Four particles of charge −1 and three of charge 1 in a parabolic dot, at coupling 0.21

In the 3D continuum and in oscillator units, H = Σ (pᵢ² + rᵢ²)/2 + 0.21Σ qᵢqⱼ/rᵢⱼ, with each pair counted once, q = −1 for four particles and q = 1 for three, and no exchange symmetry imposed. Bound the lowest energy E.

Final and intermediate bounds are rounded outwards (lower ones down, upper ones up). Gaps come from the printed numbers.

1. Hall and Post's identity. Σ pᵢ² = ((Σ pᵢ)² + Σ (pᵢ − pⱼ)²)/7, and the same holds for positions. A pair has r = rᵢⱼ, −i∇ = (pᵢ − pⱼ)/2 and g = (7/2)qᵢqⱼ times the coupling. H is the centre of mass, at 3/2, plus 2/7 of a sum over pairs of h = −∇² + r²/4 + g/r, with g = 0.735 for six −− pairs, 0.735 for three ++ pairs and −0.735 for twelve +− pairs. Replacing each h by its lowest level bounds E from below. That is an s level, so only s levels count here. At g = 0 the first two are 3/2 and 7/2. In the first, ⟨1/r⟩ = √(2/π), which is between 0.79788 and 0.79789, ⟨r⟩ is twice that, and 1/r has the variance 1 − 2/π < 0.3634.

2. Shared kinetic energy and Bazley. An attraction can take a share t of the kinetic energy, which makes a hydrogen atom at −g²/(4t) and leaves an oscillator scaled by √(1 − t). By Cauchy–Schwarz, a repulsion lifts the lowest level by at least g/⟨r⟩, up to the next s level (Bazley).
g = 0.735: h ≥ 1.5 + min(0.735/(2·0.79789), 2) ≥ 1.96058
g = −0.735: h ≥ 1.5·√0.6 − 0.735²/(4·0.4) ≥ 0.82425
So E ≥ 3/2 + (18/7)·1.96058 + (24/7)·0.82425 ≥ 9.3674.

3. Temple's inequality. In the ground state at g = 0, h has the mean 3/2 + g√(2/π) and the variance g²(1 − 2/π). If the mean is below the second s level, the lowest is at least mean − variance/(second − mean). A repulsion only raises levels, and for an attraction, Weyl's inequality bounds the second s level by the oscillator's second plus the atom's first.
g = 0.735: the second s level is at least 3.5, and the mean is between 2.08644 and 2.08645, so h ≥ 2.08644 − 0.3634·0.735²/(3.5 − 2.08645) ≥ 1.94755, and step 2's value stays.
g = −0.735: the second s level is at least 3.5·√0.74 − 0.735²/(4·0.26) ≥ 2.491, and the mean is between 0.91355 and 0.91356, so h ≥ 0.91355 − 0.3634·0.735²/(2.491 − 0.91356) ≥ 0.78909, and step 2's value stays.
So Temple's inequality gains nothing here.

4. A squeezed Gaussian. Any state's mean energy bounds E from above. Take the ground state without charges, and multiply the variance of each relative (Jacobi) mode by some u, which makes its energy 0.75(u + 1/u). A pair whose variance is multiplied by s has ⟨1/r⟩ = √(2/π)/√s. A like pair has its group's factor. The variance of a +− pair comes from each particle's offset from its group's centre, with the share (n − 1)/(2n) for a group of n, and the rest from the centres' separation. Take u = 1.02 for the three modes within the negative charges, 0.97 for the two modes within the positive charges and 0.84 for the motion of one sign against the other. A +− pair's variance is then multiplied by (3/8)·1.02 + (1/3)·0.97 + (7/24)·0.84 = 1141/1200.
The relative oscillators give 0.75·(3·(1.02 + 1/1.02) + 2·(0.97 + 1/0.97) + 0.84 + 1/0.84) ≤ 9.02514, and the charges 0.21·√(2/π)·(6/√1.02 + 3/√0.97 − 12/√(1141/1200)) ≤ −0.55618. So E ≤ 3/2 + 9.02514 − 0.55618 ≤ 9.9690.

Result: 9.3674 ≤ E ≤ 9.9690. The gap is 29.9% of the attraction in the free ground state, 12·0.21·√(2/π) ≈ 2.01. So the charges lower the energy from 21/2.

Second case. H = Σ (pᵢ² + rᵢ²)/2 + 0.29Σ qᵢqⱼ/rᵢⱼ, with each pair counted once, q = −1 for four particles and q = 1 for three, and no exchange symmetry imposed.

1. Hall and Post's identity. H is the centre of mass, at 3/2, plus 2/7 of a sum over pairs of h = −∇² + r²/4 + g/r, with g = 1.015 for six −− pairs, 1.015 for three ++ pairs and −1.015 for twelve +− pairs.

2. Shared kinetic energy and Bazley.
g = 1.015: h ≥ 1.5 + min(1.015/(2·0.79789), 2) ≥ 2.1360
g = −1.015: h ≥ 1.5·√0.5 − 1.015²/(4·0.5) ≥ 0.5455
So E ≥ 3/2 + (18/7)·2.1360 + (24/7)·0.5455 = 1551/175 ≥ 8.862.

3. Temple's inequality.
g = 1.015: the second s level is at least 3.5, and the mean is between 2.3098 and 2.3099, so h ≥ 2.3098 − 0.3634·1.015²/(3.5 − 2.3099) ≥ 1.9952, and step 2's value stays.
g = −1.015: the second s level is at least 3.5·√0.65 − 1.015²/(4·0.35) ≥ 2.085, and the mean is between 0.6901 and 0.6902, so h ≥ 0.6901 − 0.3634·1.015²/(2.085 − 0.6902) ≥ 0.4216, and step 2's value stays.
So Temple's inequality gains nothing here.

4. A squeezed Gaussian. Take u = 1.02 for the three modes within the negative charges, 0.96 for the two modes within the positive charges and 0.8 for the motion of one sign against the other. A +− pair's variance is then multiplied by (3/8)·1.02 + (1/3)·0.96 + (7/24)·0.8 = 1123/1200.
The relative oscillators give 0.75·(3·(1.02 + 1/1.02) + 2·(0.96 + 1/0.96) + 0.8 + 1/0.8) ≤ 9.0409, and the charges 0.29·√(2/π)·(6/√1.02 + 3/√0.96 − 12/√(1123/1200)) ≤ −0.7871. So E ≤ 3/2 + 9.0409 − 0.7871 ≤ 9.754.

Result: 8.862 ≤ E ≤ 9.754. The gap is 32.1% of the attraction in the free ground state, 12·0.29·√(2/π) ≈ 2.78. So the charges lower the energy from 21/2.

Third case. H = Σ (pᵢ² + rᵢ²)/2 + 0.4Σ qᵢqⱼ/rᵢⱼ, with each pair counted once, q = −1 for four particles and q = 1 for three, and no exchange symmetry imposed.

1. Hall and Post's identity. H is the centre of mass, at 3/2, plus 2/7 of a sum over pairs of h = −∇² + r²/4 + g/r, with g = 1.4 for six −− pairs, 1.4 for three ++ pairs and −1.4 for twelve +− pairs.

2. Shared kinetic energy and Bazley.
g = 1.4: h ≥ 1.5 + min(1.4/(2·0.79789), 2) ≥ 2.3773
g = −1.4: h ≥ 1.5·√0.4 − 1.4²/(4·0.6) ≥ 0.1320
So E ≥ 3/2 + (18/7)·2.3773 + (24/7)·0.1320 ≥ 8.065.

3. Temple's inequality.
g = 1.4: the second s level is at least 3.5, and the mean is between 2.6170 and 2.6171, so h ≥ 2.6170 − 0.3634·1.4²/(3.5 − 2.6171) ≥ 1.8102, and step 2's value stays.
g = −1.4: the second s level is at least 3.5·√0.55 − 1.4²/(4·0.45) ≥ 1.506, and the mean is between 0.3829 and 0.3830, so h ≥ 0.3829 − 0.3634·1.4²/(1.506 − 0.3830) ≥ −0.2514, and step 2's value stays.
So Temple's inequality gains nothing here.

4. A squeezed Gaussian. Take u = 1.02 for the three modes within the negative charges, 0.94 for the two modes within the positive charges and 0.7 for the motion of one sign against the other. A +− pair's variance is then multiplied by (3/8)·1.02 + (1/3)·0.94 + (7/24)·0.7 = 0.9.
The relative oscillators give 0.75·(3·(1.02 + 1/1.02) + 2·(0.94 + 1/0.94) + 0.7 + 1/0.7) ≤ 9.1031, and the charges 0.4·√(2/π)·(6/√1.02 + 3/√0.94 − 12/√0.9) ≤ −1.1534. So E ≤ 3/2 + 9.1031 − 1.1534 ≤ 9.450.

Result: 8.065 ≤ E ≤ 9.450. The gap is 36.2% of the attraction in the free ground state, 12·0.4·√(2/π) ≈ 3.83. So the charges lower the energy from 21/2.